Free energy of the six-state Potts antiferromagnet on the diamond lattice

The infinite diamond lattice has sites A and B in each cell (x,y,z). The bonds are A–B, A–B(−1,0,0), A–B(0,−1,0), A–B(0,0,−1) and their translates, where a bare letter means cell 0. Each site has one of the colours a, b, c, d, e, f, and δᵢⱼ is 1 for equal colours and 0 otherwise. The Boltzmann weight has a factor (1/10)^δᵢⱼ for each bond. Z sums these weights on a box of N sites with free boundaries. Bound p = lim (ln Z)/N, which is −βf per site.

Bounds are rounded outwards (lower ones down, upper ones up). Gaps and percentages come from the printed numbers.

Give the states a, b, c, d, e, f independent probabilities (1/45, 14/45, 14/45, 1/45, 14/45, 1/45) on A; (14/45, 1/45, 1/45, 14/45, 1/45, 14/45) on B. By Gibbs–Bogoliubov, p is at least any state's entropy plus its mean log weight, here 1.34354 + 0.08296 ln(1/10), so p ≥ 1.1525.

Order the sites by z, then y, then x, then letter, and write the weight as a product of one factor W per site, which depends on that site and on a few earlier ones, its shield. Summing over the last site turns its W into a number R(shield), and so on backwards, so each site multiplies Z by between min R and max R. Moving a positive factor from some sites in one W to their translates in another leaves p unchanged, and can make R more even. Each site is numbered 0, and its shield 1, 2, … is the first k of its list, but always includes those before the semicolon, with which it interacts.
A: B(−1,0,0), B(0,−1,0), B(0,0,−1); B(1,−1,0), B(0,1,−1), B(1,0,−1), B(1,1,−1), B(2,−1,0)
B: A; B(1,−1,0), B(0,1,−1), B(1,0,−1), B(−1,0,0), B(1,1,−1), B(2,−1,0), B(0,2,−1)
Shield states are listed up to permuting the colours.

With nothing moved, only the sites that interact with site 0 matter.
A: W = (1/10)^(δ₀₁ + δ₀₂ + δ₀₃), so R(aaa) = 0.001 + 5 = 5.001, R(aab) = R(aba) = R(abb) = 0.010 + 0.100 + 4 = 4.110, R(abc) = 3×0.100 + 3 = 3.300.
B: W = (1/10)^δ₀₁, and R = 1/10 + 5 = 51/10 always.
Hence, rounding outwards, 3.300 × 51/10 ≤ e^(2p) ≤ 5.001 × 51/10, and 1.411 ≤ p ≤ 1.620.

At k = 2, move factors from 1,2 of A to 0,2 of B.
A: W = (1/10)^(δ₀₁ + δ₀₂ + δ₀₃) · (4/5)^δ₁₂, so R(aaa) = 0.001 + 5×0.800 = 4.001, R(aab) = 0.008 + 0.080 + 4×0.800 = 3.288, R(aba) = R(abb) = 0.010 + 0.100 + 4 = 4.110, R(abc) = 3×0.100 + 3 = 3.300.
B: W = (1/10)^δ₀₁ · (5/4)^δ₀₂, so R(aa) = 1/8 + 5 = 41/8, R(ab) = 1/10 + 5/4 + 4 = 107/20.
Hence, rounding outwards, 3.288 × 41/8 ≤ e^(2p) ≤ 4.110 × 107/20, and 1.412 ≤ p ≤ 1.546.

At k = 4, move factors from 1,2 of A to 0,2 of B; 1,3 of A to 0,4 of B; 2,3 of A to 0,3 of B and 1,2 of B to 0,4 of A.
A: W = (1/10)^(δ₀₁ + δ₀₂ + δ₀₃) · (7/8)^(δ₁₂ + δ₁₃ + δ₂₃) · (33/34)^δ₀₄, so R(aaaa) = 3.350, R(aaab) = 3.331, R(aaba) = R(abaa) = R(abbb) = 0.008 + 0.088 + 4×0.875 = 3.596, R(aabb) = R(abab) = R(abba) = 3.594, R(aabc) = R(abac) = R(abbc) = 3.571, R(abca) = R(abcb) = R(abcc) = 3.297, R(abcd) = 3×0.100 + 0.971 + 2 = 3.271.
B: W = (1/10)^δ₀₁ · (8/7)^(δ₀₂ + δ₀₃ + δ₀₄) · (34/33)^δ₁₂, so R(aaaa) = 5.305, R(aaab) = R(aaba) = 5.433, R(aabb) = 5.585, R(aabc) = 5.564, R(abaa) = 0.13061 + 1.14286 + 4 ≈ 5.273, R(abab) = R(abba) = 5.420, R(abac) = R(abca) = 5.400, R(abbb) = 0.100 + 1.493 + 4 = 5.593, R(abbc) = R(abcb) = R(abcc) = 5.549, R(abcd) = 5.529.
Hence, rounding outwards, 3.270 × 5.273 ≤ e^(2p) ≤ 3.596 × 5.593, and 1.423 ≤ p ≤ 1.501.

Next, arbitrary moved factors are optimized for each side separately, the lower one by a local search. The upper bound is then the Markov entropy decomposition, which replaces the entropy per site by that of a site given its shield. Gaps are relative to Δ = p − 1.0242, the gain over uniformly random states, which is 0.446 at the midpoint of the best bounds.
k | shield states | p ≥ | p ≤ | gap/Δ | time
1 | 6 | 1.411 | 1.620 | 47% | 0.1 s
2 | 7 | 1.414 | 1.543 | 29% | 0.2 s
3 | 10 | 1.418 | 1.543 | 28% | 0.2 s
4 | 30 | 1.448 | 1.478 | 6.7% | 0.3 s
5 | 104 | 1.451 | 1.478 | 6.1% | 0.6 s
6 | 406 | 1.462 | 1.477 | 3.4% | 4 s
7 | 1,752 | 1.463 | 1.477 | 3.1% | 0.9 s
8 | 8,222 | 1.464 | 1.477 | 2.9% | 6 s

Adding B(1,−1,0) for A and B(1,0,−1) for B at k = 4 divides the gap by 4.2, while adding B(0,1,−1) for B at k = 3 removes 3.1% of it. The Bethe approximation, 1.4667, is not excluded by the bounds. At k = 6, the upper bound is 1.620 with nothing moved, no better with one-site factors, 1.486 with pairs and 1.477 with triples, as with all factors.

The local distribution that attains the k = 8 upper bound has, uncertified, ⟨δᵢⱼ⟩ = 0.017, against 0.041 in the product state. With the weight (1/10)^(δᵢⱼ) changed to w^(δᵢⱼ), the bounds on p are these.
w | product state ≥ | k = 6 ≥ | k = 6 ≤
1/20 | 1.118 | 1.441 | 1.460
1/15 | 1.128 | 1.448 | 1.466
1/10 | 1.152 | 1.462 | 1.477
1/8 | 1.174 | 1.473 | 1.486
1/6 | 1.217 | 1.4900 | 1.4996
1/4 | 1.329 | 1.5231 | 1.5290